A particle in a floor plan of 14 rectangles

· · A B ·
· C D E ·
F G H I ·
J K L M N

The columns are 1, 1, 2, 1 and 2 wide, and the rows, from the top, 2, 1, 2 and 1 high. Bound the lowest eigenvalue λ of the continuum −∇² in the lettered region, with ψ = 0 on its walls. Where is the coarse lower bound's slack?

Bounds are rounded outwards (lower ones down, upper ones up). Gaps come from the printed bounds.

Enlarging the region lowers λ, so the enclosing 7×6 box gives λ ≥ π²(1/49 + 1/36) ≥ 0.4755. Rounding it into a disc of the same area 27 also lowers it (Faber–Krahn), so λ ≥ 2.4048²π/27 ≥ 0.6728. Along a wall-to-wall chord of length ℓ, the kinetic energy is at least π²/ℓ² per unit probability. Summed over the axis-parallel chords through a point, 1/ℓ² is 1/49 + 1/36 = 85/1764 in L and M; 1/36 + 1/25 = 61/900 in H and I; 1/49 + 1/16 = 65/784 in K; 1/36 + 1/16 = 13/144 in D and E; 1/25 + 1/16 = 41/400 in G; 1/16 + 1/16 = 1/8 in C; and no less in A, B, F, J and N. So λ ≥ 85π²/1764 ≥ 0.4755.

The inscribed 4×4 rectangle CDEGHIKLM gives λ ≤ π²/8 ≤ 1.234. A better trial state mixes the normalized ground states of three rectangles, each extended by zero: u₁ on CDEGHIKLM (4×4, level 1.234), u₂ on ABDEHILM (3×6, level 1.371) and u₃ on FGHIJKLM (5×3, level 1.492). Where they overlap, (∫uᵢuⱼ, ∫∇uᵢ·∇uⱼ) is (0.722, 0.644) for u₁u₂; (0.828, 0.839) for u₁u₃; (0.439, 0.295) for u₂u₃. These are rounded to the safe side, and ψ = 10u₁ + 8u₂ + 5u₃ has ∫ψ² ≥ 422.44 and ∫|∇ψ|² ≤ 458.984, so λ ≤ 1.087.

Hersch's method gives each shared edge its own number p, and adds p∫ψ² over that edge to the energy on one side and −p∫ψ² on the other, which changes nothing in total. Each rectangle then separates into intervals with these Robin coefficients at their ends (∞ at walls), and λ is at least the lowest rectangle's level. The table gives each interval's two coefficients and its ground state, with rounded constants and coordinates measured within the rectangle, and adds up the exact levels, each rounded down.

rectangle | x ends: ground state | y ends: ground state | level ≥
A | (∞, 0.76): sin(1.09x) | (−0.69, ∞): sinh(0.555(2−y)) | 1.187 − 0.308 = 0.879
B | (−0.76, ∞): sin(0.828(1−x)) | (−0.36, ∞): sin(0.446(2−y)) | 0.686 + 0.198 = 0.884
C | (∞, −0.94): sin(0.422x) | (−0.75, ∞): sin(0.845(1−y)) | 0.177 + 0.713 = 0.890
D | (0.94, 0.76): cos(0.808x − 0.86) | (−0.25, 0.69): cos(0.483y + 0.48) | 0.652 + 0.232 = 0.884
E | (−0.76, ∞): sin(0.828(1−x)) | (−0.11, 0.36): cos(0.440y + 0.24) | 0.686 + 0.194 = 0.880
F | (∞, −1.13): sinh(0.633x) | (0.94, ∞): sin(1.13(2−y)) | −0.401 + 1.281 = 0.880
G | (1.13, −0.37): sin(0.521x + 0.43) | (0.79, 0.75): cos(0.779y − 0.79) | 0.271 + 0.607 = 0.878
H | (0.37, 0.8): cos(0.681x − 0.50) | (0.83, 0.25): cos(0.642y − 0.91) | 0.464 + 0.412 = 0.876
I | (−0.8, ∞): sin(0.759(1−x)) | (0.68, 0.11): cos(0.546y − 0.89) | 0.576 + 0.298 = 0.874
J | (∞, −0.75): sin(0.845x) | (∞, −0.94): sin(0.422y) | 0.713 + 0.177 = 0.890
K | (0.75, −0.23): cos(0.543x − 0.94) | (∞, −0.79): sin(0.777y) | 0.295 + 0.604 = 0.899
L | (0.23, 0.76): cos(0.621x − 0.35) | (∞, −0.83): sin(0.702y) | 0.385 + 0.492 = 0.877
M | (−0.76, 2.99): sinh(0.156(1−x) + 0.052) | (∞, −0.68): sin(0.949y) | −0.025 + 0.900 = 0.875
N | (−2.99, ∞): sinh(2.99(2−x)) | (∞, ∞): sin(πy) | −8.940 + 9.869 = 0.929

Hence λ ≥ 0.874, set by I. Subdividing tightens this. Each row below uses the optimal p on its grid for the lower bound, and Rayleigh–Ritz with piecewise biquadratic functions for the upper one. Graded parts grow as 1:3:5:… from both ends.

parts per side | numbers p | functions | lower | upper | gap/upper | time
1 | 19 | 39 | 0.879 | 0.932 | 5.7% | 9 ms
2 equal | 94 | 189 | 0.899 | 0.927 | 3.0% | 20 ms
4 equal | 412 | 825 | 0.911 | 0.925 | 1.5% | 50 ms
8 equal | 1720 | 3441 | 0.9179 | 0.9233 | 0.58% | 0.2 s
8 graded | 1720 | 3441 | 0.9199 | 0.9229 | 0.33% | 0.2 s
16 graded | 7024 | 14049 | 0.92190 | 0.92272 | 0.089% | 1.0 s

The certificate's 0.874 closes 81% of the gap between Faber–Krahn's 0.6728 and the upper bound 0.92272.

With undivided rectangles, the best p makes all 14 levels equal, and their Lagrange multipliers act as probabilities. On the best trial state the 14 inequalities have a total slack of 0.92272 − 0.879 ≈ 0.044. The shares, uncertified, are:

rectangle | multiplier | trial probability | slack
H | 46.6% | 49.5% | 9.9%
D | 17.4% | 16.1% | 39.1%
G | 13.3% | 12.2% | 26.5%
A | 5.8% | 5.1% | 7.7%
I | 4.3% | 4.9% | 0.4%
L | 3.8% | 4.3% | 0.2%
E | 2.1% | 2.1% | 0.4%
F | 1.8% | 1.5% | 5.1%
K | 1.4% | 1.4% | 0.3%
C | 1.6% | 1.3% | 7.4%
B | 1.2% | 1.0% | 0.3%
M | 0.4% | 0.4% | 2.2%
the other two together | 0.3% | 0.2% | 0.5%